Adsorbed layer on the Lieb lattice, with V₁, V₂, W₁, W₂, ε_A and ε_B

The infinite Lieb lattice consists of the integer points (x, y) with no odd coordinate (type A) or one (type B), with metric R² = x² + y². Each site has an occupation n = 0 or 1, and H = Σ V nᵢnⱼ + Σ W nᵢnⱼnₖ, counting each pair once, with couplings labelled by symmetry class. A particle also costs ε_A on type A and ε_B on type B. The particles model adatoms on the top (A) and bridge (B) sites of an fcc(100) face, ignoring any lower symmetry of the substrate. W₁ acts on every image of the right triangle (0,0), (1,0), (0,1) (4/3 per site). W₂ acts on every image of the straight row (0,0), (1,0), (2,0) (2/3 per site).

class | R² | example | pairs per site
1 | 1 | (0,0) to (1,0), A–B | 4/3
2 | 2 | (1,0) to (0,1), B–B | 4/3

Bound the least energy per site E₀ at each coverage θ from 0 to 1, for (V₁, V₂, W₁, W₂, ε_A, ε_B) = (10, 1, −2, 1, 3, 0), (3, −1, −1, 1, 0, 3), (4, 1, 2, −1, 0, 2), (3, 2, −1, −1, 0, 1) and (20, 8, 4, 5, 0, 17).

With spatial averages θ = ⟨n⟩, P = ⟨nᵢnⱼ⟩ and T = ⟨nᵢnⱼnₖ⟩, the energy per site is E = (4/3)V₁P₁ + (4/3)V₂P₂ + (4/3)W₁T₁ + (2/3)W₂T₂ + (1/3)ε_A θ_A + (2/3)ε_B θ_B. An inequality that holds in every state of a small cluster can be averaged over all the cluster's symmetry images. That makes it a linear constraint on these moments in any configuration, periodic or not. Below, a, b, c, … are the values on a cluster's sites, in order, and brackets give the classes of their pairs. Coexisting domains of two structures attain the chord between their points (θ, E). Kanamori's method proves a chord to be E₀ by writing E minus the chord as a sum of nonnegative terms. Overall θ = (θ_A + 2θ_B)/3.

For (10, 1, −2, 1, 3, 0), E = θ_A + (40/3)P₁ + (4/3)P₂ − (8/3)T₁ + (2/3)T₂. A search of periodic cells suggests these structures, with moments (θ_A, θ_B, P₁, P₂, T₁, T₂):
I: the empty lattice; (0, 0, 0, 0, 0, 0); θ = 0, E = 0
II: particles only where y ≡ 1 mod 2 (3-site cell); (0, 1/2, 0, 0, 0, 0); θ = 1/3, E = 0
III: vacancies on type A and particles on type B; (0, 1, 0, 1, 0, 0); θ = 2/3, E = 4/3
IV: vacancies only where x + y ≡ 0 mod 4 (6-site √2×√2 cell); (1/2, 1, 1/2, 1, 1/2, 0); θ = 5/6, E = 43/6
V: the full lattice; (1, 1, 1, 1, 1, 1); θ = 1, E = 41/3

On the right triangle a (0,0), b (1,0), c (0,1) [types ABB; ab, ac in class 1; abc in T₁], ⟨ab(1−c) + ac(1−b)⟩ = 2P₁ − 2T₁, so L₁ = P₁ − T₁ ≥ 0.
Chord I–II is exact, as E = (8/3)L₁ + θ_A + (32/3)P₁ + (4/3)P₂ + (2/3)T₂ ≥ 0.
On the right triangle a (0,0), b (1,0), c (0,1) [types ABB; ab, ac in class 1; bc in 2; abc in T₁], L₂ = ⟨(1−a)(1−b)(1−c)⟩ = 1 − θ_A − 2θ_B + 2P₁ + P₂ − T₁ ≥ 0.
Chord II–III is exact, as E − (4θ − 4/3) = (4/3)L₁ + (4/3)L₂ + θ_A + (28/3)P₁ + (2/3)T₂ ≥ 0.
On (0,0), (1,0) [types AB; in class 1], L₃ = ⟨(1−a)(1−b)⟩ = 1 − θ_A − θ_B + P₁ ≥ 0.
Chord III–IV is exact, as E − (35θ − 22) = (4/3)L₁ + (4/3)L₂ + (28/3)L₃ + (34/3)(1 − θ_B) + (2/3)T₂ ≥ 0.
On (0,0), (1,0), (2,0) [types ABA; ab, bc in class 1; abc in T₂], L₄ = ⟨b(1−a)(1−c)⟩ = θ_B − 2P₁ + T₂ ≥ 0.
Chord IV–V is exact, as E − (39θ − 76/3) = (4/3)L₁ + (4/3)L₂ + (32/3)L₃ + (2/3)L₄ + (40/3)(1 − θ_B) ≥ 0.

So at chemical potential μ the ground state has θ = 1/3 for 0 < μ < 4, θ = 2/3 for 4 < μ < 35 and θ = 5/6 for 35 < μ < 39. A linear program at fixed θ also bounds E₀, starting from the range that the one-site moments leave each term alone (Fréchet's inequalities). The table gives its bound at the θ of II, III and IV as larger clusters are admitted, and the worst gap there, relative to the 142/27 by which III beats a random arrangement with the same θ, which has E = 178/27.

θ | 1/3 | 2/3 | 5/6 | gap
each term alone (Fréchet) | −5/9 | 4/3 | 43/6 | 11%
plus L on ≤ 3 sites | 0 | 4/3 | 43/6 | 0

For (3, −1, −1, 1, 0, 3), E = 2θ_B + 4P₁ − (4/3)P₂ − (4/3)T₁ + (2/3)T₂. The candidates are:
I: θ = 0, E = 0
VI: particles on type A and vacancies on type B; (1, 0, 0, 0, 0, 0); θ = 1/3, E = 0
III: θ = 2/3, E = 2/3
IV: θ = 5/6, E = 2
V: θ = 1, E = 4

On the sites of L₂, ⟨b(1−a)(1−c) + c(1−a)(1−b)⟩ = 2θ_B − 2P₁ − 2P₂ + 2T₁, so L₅ = θ_B − P₁ − P₂ + T₁ ≥ 0.
Chord I–VI is exact, as E = (8/3)L₁ + (4/3)L₅ + (2/3)θ_B + (8/3)P₁ + (2/3)T₂ ≥ 0.
Chord VI–III is exact, as E − (2θ − 2/3) = (8/3)L₁ + (2/3)L₃ + (4/3)L₅ + 2P₁ + (2/3)T₂ ≥ 0.
Chord III–IV is exact, as E − (8θ − 14/3) = (4/3)L₁ + (8/3)L₃ + (2/3)(1 − θ_B) + (4/3)(1 − P₂) + (2/3)T₂ ≥ 0.
Chord IV–V is exact, as E − (12θ − 8) = (4/3)L₁ + 4L₃ + (2/3)L₄ + (8/3)(1 − θ_B) + (4/3)(1 − P₂) ≥ 0.
So θ = 1/3 for 0 < μ < 2, θ = 2/3 for 2 < μ < 8 and θ = 5/6 for 8 < μ < 12.

For (4, 1, 2, −1, 0, 2), E = (4/3)θ_B + (16/3)P₁ + (4/3)P₂ + (8/3)T₁ − (2/3)T₂. The candidates are:
I: θ = 0, E = 0
VI: θ = 1/3, E = 0
III: θ = 2/3, E = 8/3
V: θ = 1, E = 10

On the sites of L₄, ⟨ab(1−c) + bc(1−a)⟩ = 2P₁ − 2T₂, so L₆ = P₁ − T₂ ≥ 0.
Chord I–VI is exact, as E = (2/3)L₆ + (4/3)θ_B + (14/3)P₁ + (4/3)P₂ + (8/3)T₁ ≥ 0.
Chord VI–III is exact, as E − (8θ − 8/3) = (4/3)L₂ + (4/3)L₃ + (2/3)L₆ + (2/3)P₁ + 4T₁ ≥ 0.
On (1,0), (0,1) [types BB; in class 2], L₇ = ⟨(1−a)(1−b)⟩ = 1 − 2θ_B + P₂ ≥ 0.
Chord III–V is exact, as E − (22θ − 12) = (22/3)L₃ + (8/3)L₅ + (2/3)L₆ + 4L₇ + (2/3)(1 − θ_B) ≥ 0.
So θ = 1/3 for 0 < μ < 8 and θ = 2/3 for 8 < μ < 22.

For (3, 2, −1, −1, 0, 1), E = (2/3)θ_B + 4P₁ + (8/3)P₂ − (4/3)T₁ − (2/3)T₂. The candidates are:
I: θ = 0, E = 0
VI: θ = 1/3, E = 0
VII: vacancies only where y ≡ 1 mod 2 (3-site cell); (1, 1/2, 1/2, 0, 0, 1/2); θ = 2/3, E = 2
V: θ = 1, E = 16/3

Chord I–VI is exact, as E = (4/3)L₁ + (2/3)L₆ + (2/3)θ_B + 2P₁ + (8/3)P₂ ≥ 0.
Chord VI–VII is exact, as E − (6θ − 2) = (4/3)L₂ + (2/3)L₃ + (2/3)L₆ + (4/3)P₂ ≥ 0.
Chord VII–V is exact, as E − (10θ − 14/3) = (4/3)L₂ + (2/3)L₃ + (2/3)L₆ + (4/3)L₇ + (4/3)(1 − θ_A) ≥ 0.
So θ = 1/3 for 0 < μ < 6 and θ = 2/3 for 6 < μ < 10.

For (20, 8, 4, 5, 0, 17), E = (34/3)θ_B + (80/3)P₁ + (32/3)P₂ + (16/3)T₁ + (10/3)T₂. The candidates are:
I: θ = 0, E = 0
VI: θ = 1/3, E = 0
VIII: vacancies only at (0,0), (2,1), (1,2), (3,2), (2,3), with periods (4,0), (0,4) (12-site 2×2 cell); (3/4, 1/2, 1/4, 1/4, 0, 0); θ = 7/12, E = 15
IX: vacancies only where 2x + y ≡ 0 mod 4 (6-site cell); (1/2, 3/4, 1/4, 1/2, 0, 0); θ = 2/3, E = 41/2
IV: θ = 5/6, E = 38
V: θ = 1, E = 172/3

Chord I–VI is exact, as E = (34/3)θ_B + (80/3)P₁ + (32/3)P₂ + (16/3)T₁ + (10/3)T₂ ≥ 0.
Chord VI–VIII is exact, as E − (60θ − 20) = (32/3)L₂ + (28/3)L₃ + 2L₄ + 16T₁ + (4/3)T₂ ≥ 0.
On a (0,0), b (1,0), c (2,0), d (0,1), e (2,1), f (0,2) [types ABABBA], add these lines, whose means follow the arrows:
  −c → −θ_A
  −d → −θ_B
  −(ab + ad + bc) → −3P₁
  cd − ef → 0, in a further class 4, with R² = 5
  abd + bce → 2T₁
  abc + adf → 2T₂
Over 2⁶ states the least sum is −2, so L₈ = 2 − θ_A − θ_B − 3P₁ + 2T₁ + 2T₂ ≥ 0.
Chord VIII–IX is exact, as E − (66θ − 47/2) = (32/3)L₂ + (59/6)L₃ + (3/2)L₈ + 13T₁ + (1/3)T₂ ≥ 0.
Chord IX–IV is exact, as E − (105θ − 99/2) = (67/2)L₃ + (7/3)L₅ + 13L₇ + (3/2)L₈ + (1/3)T₂ ≥ 0.
Chord IV–V is exact, as E − (116θ − 176/3) = (116/3)L₃ + (10/3)L₄ + (16/3)L₅ + 16L₇ + 4(1 − θ_B) ≥ 0.
So θ = 1/3 for 0 < μ < 60, θ = 7/12 for 60 < μ < 66, θ = 2/3 for 66 < μ < 105 and θ = 5/6 for 105 < μ < 116.

The searches whose results were kept took 0.4 s.